Anticommuting sets for seven Pauli strings on two qubits

Each site has a spin ½ with Pauli matrices X, Y, Z, and a string is a product of these. Enclose the lowest eigenvalue E₀ of
  (a) H = −3Y₁ − Z₁X₂ − 2X₁Z₂ − 2Z₁Z₂ − 4X₁Y₂ − 3Z₁Y₂ − 3Y₁Y₂
  (b) H = Y₁ + Z₁X₂ − X₁Z₂ + Z₁Z₂ − X₁Y₂ − Z₁Y₂ − Y₁Y₂
  (c) H = Y₁ + Z₁X₂ + X₁Z₂ + Z₁Z₂ + X₁Y₂ − Z₁Y₂ − Y₁Y₂

Bounds are rounded outwards (lower ones down, upper ones up). Percentages come from the rounded numbers as printed.

(a) Giving each term its own lowest eigenvalue, E₀ ≥ −18. These terms anticommute:
  Y₁ with Z₁X₂, X₁Z₂, Z₁Z₂, X₁Y₂, Z₁Y₂
  Z₁X₂ with Z₁Z₂, Z₁Y₂
  X₁Z₂ with Z₁Z₂, X₁Y₂
  Z₁Z₂ with Z₁Y₂
  X₁Y₂ with Z₁Y₂, Y₁Y₂
  Z₁Y₂ with Y₁Y₂
A sum Σ aP of mutually anticommuting strings squares to Σ a², so it is at least −√(Σ a²). Splitting the terms into such groups,
  −3Y₁ − 2X₁Z₂ − 2Z₁Z₂ ≥ −√(9 + 4 + 4) = −√17
  −4X₁Y₂ − 3Z₁Y₂ − 3Y₁Y₂ ≥ −√(16 + 9 + 9) = −√34
  −Z₁X₂ ≥ −1
and E₀ ≥ −1 − √17 − √34 ≥ −10.9541.

Putting a = ⟨P⟩ gives Σ⟨P⟩² ≤ 1 on any such set. These inequalities can be added with weights, even where the sets overlap. The weighted sets
  1 × {Y₁, X₁Z₂, Z₁Z₂}
  2 × {Y₁, X₁Z₂, X₁Y₂}
  2 × {Y₁, Z₁X₂, Z₁Z₂, Z₁Y₂}
  4 × {X₁Y₂, Z₁Y₂, Y₁Y₂}
add up to 5⟨Y₁⟩² + 2⟨Z₁X₂⟩² + 3⟨X₁Z₂⟩² + 3⟨Z₁Z₂⟩² + 6⟨X₁Y₂⟩² + 6⟨Z₁Y₂⟩² + 4⟨Y₁Y₂⟩² ≤ 9. By Cauchy–Schwarz, with each squared coupling divided by its coefficient in that sum,
  ⟨H⟩² ≤ 9·(9/5 + 1/2 + 4/3 + 4/3 + 16/6 + 9/6 + 9/4) = 2049/20,
so E₀ ≥ −10.1218.

For an upper bound, take the state (unnormalized, with Z = 1 on ↑):
  7|↑↑⟩ + (3 + 4i)|↑↓⟩ + 3|↓↑⟩ + (−6 + 3i)|↓↓⟩ on sites 1 and 2, with ⟨Y₁⟩ = ⟨X₁Y₂⟩ = 33/64, ⟨X₁Z₂⟩ = 27/64, ⟨Y₁Y₂⟩ = 51/64, ⟨Z₁X₂⟩ = 39/64, ⟨Z₁Y₂⟩ = 19/64, ⟨Z₁Z₂⟩ = 15/32
This gives ⟨H⟩ = −3·(33/64) − 39/64 − 2·(27/64) − 2·(15/32) − 4·(33/64) − 3·(19/64) − 3·(51/64) = −297/32 ≤ −9.2812.

Hence −10.1218 ≤ E₀ ≤ −9.2812, a gap of 9.1% of the trial energy's depth below the spectrum's mean (at 0). Numerically (uncertified) E₀ ≈ −9.3007, so the lower bound has 98% of the slack. In the numerical ground state the sets have Σ⟨P⟩² ≈ 0.66, 0.75, 0.95, 0.99. Equality in the bound would need, among other things, ⟨Z₁Y₂⟩ ≈ 0.44, ⟨Z₁Z₂⟩ ≈ 0.59 and ⟨X₁Y₂⟩ ≈ 0.59, where that state has 0.31, 0.39 and 0.50.

(b) Term by term, E₀ ≥ −7. Grouping the terms,
  Y₁ + Z₁X₂ + Z₁Z₂ − Z₁Y₂ ≥ −√(1 + 1 + 1 + 1) = −2
  −X₁Y₂ − Y₁Y₂ ≥ −√(1 + 1) = −√2
  −X₁Z₂ ≥ −1
and E₀ ≥ −3 − √2 ≥ −4.4143.

The weighted sets
  1 × {Y₁, X₁Z₂, Z₁Z₂}
  1 × {Y₁, X₁Z₂, X₁Y₂}
  2 × {Y₁, Z₁X₂, Z₁Z₂, Z₁Y₂}
  2 × {X₁Y₂, Z₁Y₂, Y₁Y₂}
add up to 4⟨Y₁⟩² + 2⟨Z₁X₂⟩² + 2⟨X₁Z₂⟩² + 3⟨Z₁Z₂⟩² + 3⟨X₁Y₂⟩² + 4⟨Z₁Y₂⟩² + 2⟨Y₁Y₂⟩² ≤ 6. By Cauchy–Schwarz,
  ⟨H⟩² ≤ 6·(1/4 + 1/2 + 1/2 + 1/3 + 1/3 + 1/4 + 1/2) = 16,
so E₀ ≥ −4.

For an upper bound, take the state:
  |↑↑⟩ + (3 + 5i)|↑↓⟩ + 6|↓↑⟩ + (2 − 3i)|↓↓⟩ on sites 1 and 2, with ⟨Y₁⟩ = −19/42, ⟨X₁Y₂⟩ = 9/14, ⟨X₁Z₂⟩ = 5/14, ⟨Y₁Y₂⟩ = 8/21, ⟨Z₁X₂⟩ = −3/14, ⟨Z₁Y₂⟩ = 23/42, ⟨Z₁Z₂⟩ = −2/3
This gives ⟨H⟩ = −19/42 − 3/14 − 5/14 − 2/3 − 9/14 − 23/42 − 8/21 = −137/42 ≤ −3.2619.

Hence −4 ≤ E₀ ≤ −3.2619, a gap of 23% of the trial energy's depth below the spectrum's mean (at 0). Numerically E₀ ≈ −3.2736, so the lower bound has 98% of the slack. In the ground state the sets have Σ⟨P⟩² ≈ 0.77, 0.77, 0.98, 0.90. Equality in the bound would need, among other things, ⟨Z₁X₂⟩ ≈ −0.75, ⟨X₁Z₂⟩ ≈ 0.75 and ⟨Y₁Y₂⟩ ≈ 0.75, where that state has −0.22, 0.36 and 0.36.

(c) Term by term, E₀ ≥ −7. Grouping the terms,
  Y₁ + Z₁X₂ + Z₁Z₂ − Z₁Y₂ ≥ −√(1 + 1 + 1 + 1) = −2
  X₁Y₂ − Y₁Y₂ ≥ −√(1 + 1) = −√2
  X₁Z₂ ≥ −1
and E₀ ≥ −3 − √2 ≥ −4.4143.

The weighted sets
  1 × {Y₁, X₁Z₂, Z₁Z₂}
  1 × {Y₁, X₁Z₂, X₁Y₂}
  2 × {Y₁, Z₁X₂, Z₁Z₂, Z₁Y₂}
  2 × {X₁Y₂, Z₁Y₂, Y₁Y₂}
add up to 4⟨Y₁⟩² + 2⟨Z₁X₂⟩² + 2⟨X₁Z₂⟩² + 3⟨Z₁Z₂⟩² + 3⟨X₁Y₂⟩² + 4⟨Z₁Y₂⟩² + 2⟨Y₁Y₂⟩² ≤ 6. By Cauchy–Schwarz,
  ⟨H⟩² ≤ 6·(1/4 + 1/2 + 1/2 + 1/3 + 1/3 + 1/4 + 1/2) = 16,
so E₀ ≥ −4.

For an upper bound, take the state:
  (2 − 2i)|↑↑⟩ + (−3 + 3i)|↑↓⟩ − 5|↓↑⟩ + (−2 + 2i)|↓↓⟩ on sites 1 and 2, with ⟨Y₁⟩ = −20/59, ⟨X₁Y₂⟩ = −30/59, ⟨X₁Z₂⟩ = ⟨Z₁X₂⟩ = −44/59, ⟨Y₁Y₂⟩ = 46/59, ⟨Z₁Y₂⟩ = 20/59, ⟨Z₁Z₂⟩ = −27/59
This gives ⟨H⟩ = −20/59 − 44/59 − 44/59 − 27/59 − 30/59 − 20/59 − 46/59 = −231/59 ≤ −3.9152.

Hence −4 ≤ E₀ ≤ −3.9152, a gap of 2.2% of the trial energy's depth below the spectrum's mean (at 0). Numerically E₀ ≈ −3.9310, so the lower bound has 81% of the slack. In the ground state the sets have Σ⟨P⟩² ≈ 0.93, 0.93, 1.00, 0.98. Equality in the bound would need, among other things, ⟨Y₁⟩ ≈ −0.38, ⟨Z₁Z₂⟩ ≈ −0.50 and ⟨X₁Y₂⟩ ≈ −0.50, where that state has −0.33, −0.46 and −0.46.